Density-matrix conditions for a seven-site cluster with 12 bonds in the Hubbard model

The seven sites have one orbital each, and the 12 bonds are 1–2–…–7, 1–4, 1–6, 2–4, 2–6, 3–6 and 4–7. The Hamiltonian is H = −t Σ hᵢⱼ + U Σ nᵢ↑nᵢ↓, where hᵢⱼ = Σσ (c†ᵢσ cⱼσ + h.c.) hops along a bond. Here t = −1 and U = 4, so energies are in units of |t|.

We bound E₀, the lowest energy of this finite lattice model with five electrons and any spin, by minimizing ⟨H⟩ under conditions that every two-electron density matrix obeys. The dual solutions are verified in interval arithmetic.

Bounds are rounded outwards (lower ones down, upper ones up). Gaps, gains and their percentages come from the printed numbers, and those marked ≤ are rounded up.

The one-electron levels are −2.871, −1.367, 0 (three times), 0.553 and 3.685, so five free electrons leave an open shell, with one in the three orbitals at 0. The best determinant found gives E₀ ≤ −5.710 and a Lanczos vector of spin 1/2 over 735 determinants gives E₀ ≤ −6.377, a correlation energy of 0.667.

Averaged over spin rotations and the eight permutations of the sites that preserve H, the one- and two-electron density matrices have 191 distinct entries, which fix ⟨H⟩ and are tied by ⟨Σnᵢ⟩ = 5 and ⟨c†c(Σnᵢ − 5)⟩ = 0. Condition D asks for ⟨A†A⟩ ≥ 0 for every combination A of products cc, which gives blocks of 28 singlet and 21 triplet pairs. Alone, it lets all 10 electron pairs take the ground state of two electrons with the one-body terms divided by 4. That energy is at least −1.2074 for a singlet and −1.0596 for a triplet, so E₀ ≥ 10×(−1.2074) = −12.0740. This puts 4.47 electrons in one orbital.

Q does the same for c†c†, and G for c†c less a constant, with 49 charge and 49 spin operators. T1 and T2 ask for ⟨A†A + AA†⟩ ≥ 0 with A made of ccc or of c†cc, in which three-electron terms cancel; T2 has 343 spin-½ and 147 spin-3/2 operators. Symmetry splits the blocks further.

conditions | largest block | seconds | E₀ ≥ | gap/correlation energy
DQ | 13 | 0.06 | −7.319 | 141%
DG | 19 | 0.09 | −6.703 | 49%
DQG | 19 | 0.1 | −6.663 | 43%
DQG + T1 | 32 | 0.2 | −6.559 | 27%
DQG + T2 terms within a bond | 28 | 0.1 | −6.663 | 43%
DQG + T2 terms on any two sites | 49 | 0.2 | −6.642 | 40%
DQG + T1 + T2 | 100 | 1.2 | −6.447 | 10%
DQG at Sᶻ = ½, without the spin average | 37 | 0.4 | −6.540 | 24%

The optima found violate the missing conditions by these lowest eigenvalues, for A with a unit vector of coefficients over distinct products of spin orbitals.

optimum | Q (singlet, triplet) | G (charge, spin) | T1 (spin ½, 3/2) | T2 (spin ½, 3/2)
D | −1.4, −1.4 | −1.4, −6.7 | −1.4, −1.4 | −6.7, −6.7
DQ | imposed | −0.18, −0.28 | −0.11, −0.060 | −0.31, −0.30
DG | −0.045, ≥ 0 | imposed | −0.059, −0.031 | −0.082, −0.038
DQG | imposed | imposed | −0.035, −0.026 | −0.056, −0.036
DQG + T1 | imposed | imposed | imposed | −0.036, −0.029

A most violated T2 operator at the DQG optimum has 0.4%, 68.8% and 30.8% of its weight on one, two and three sites. Of the 0.216 that T1 and T2 gain together, T1 alone brings 48% and T2 within bonds 0%. Taking one block out of DQG lowers its unrounded bound by 0.798 for D's singlets, 0.234 for G's spin block, 0.057 for G's charge block, 0.040 for Q's singlets and 0.005 for D's triplets, and by under 0.001 for Q's triplets. Some of the uncertified optimal moments compare with the symmetry-averaged trial state's as follows.

moment | DQ | DQG | all five | trial state
⟨n₁⟩ | 0.712 | 0.725 | 0.709 | 0.706
⟨n₂⟩ | 0.856 | 0.836 | 0.837 | 0.834
⟨n₄⟩ | 0.626 | 0.606 | 0.585 | 0.563
⟨n₅⟩ | 0.734 | 0.752 | 0.788 | 0.814
⟨n₁↑n₁↓⟩ | 0.009 | 0.022 | 0.025 | 0.028
⟨n₂↑n₂↓⟩ | 0.048 | 0.071 | 0.081 | 0.091
⟨n₄↑n₄↓⟩ | 0.005 | 0.020 | 0.029 | 0.032
⟨n₅↑n₅↓⟩ | 0.006 | 0.017 | 0.027 | 0.033
⟨h₁₂⟩ | −1.012 | −0.901 | −0.892 | −0.918
⟨h₁₄⟩ | −0.456 | −0.473 | −0.480 | −0.475
⟨h₂₄⟩ | −0.436 | −0.437 | −0.467 | −0.484
⟨h₄₅⟩ | −0.739 | −0.713 | −0.697 | −0.696
⟨S₁·S₂⟩ | −0.264 | −0.143 | −0.133 | −0.137
⟨S₁·S₄⟩ | −0.040 | −0.040 | −0.032 | −0.026
⟨S₂·S₄⟩ | −0.034 | −0.013 | −0.019 | −0.017
⟨S₄·S₅⟩ | −0.155 | −0.108 | −0.087 | −0.080
natural occupation 2 | 1.879 | 1.726 | 1.722 | 1.756
natural occupation 3 | 0.771 | 0.813 | 0.911 | 1.000
natural occupation 4 | 0.182 | 0.246 | 0.204 | 0.176

As the electron number N varies, the first three rungs give these lower bounds.

N | best determinant | trial spin | E₀ ≤ | DQ | DG | DQG | last gap/correlation energy
2 | −4.99723 | 0 | −5.24467 | −5.24468 | −5.24468 | −5.24468 | ≤0.01%
3 | −6.166 | 1/2 | −6.479 | −6.672 | −6.500 | −6.497 | 5.8%
4 | −6.103 | 0 | −6.784 | −7.353 | −6.908 | −6.885 | 15%
5 | −5.710 | 1/2 | −6.377 | −7.319 | −6.703 | −6.663 | 43%
6 | −5.001 | 0 | −5.615 | −6.796 | −6.102 | −6.035 | 68%
7 | −4.072 | 1/2 | −4.503 | −5.587 | −4.954 | −4.835 | 77%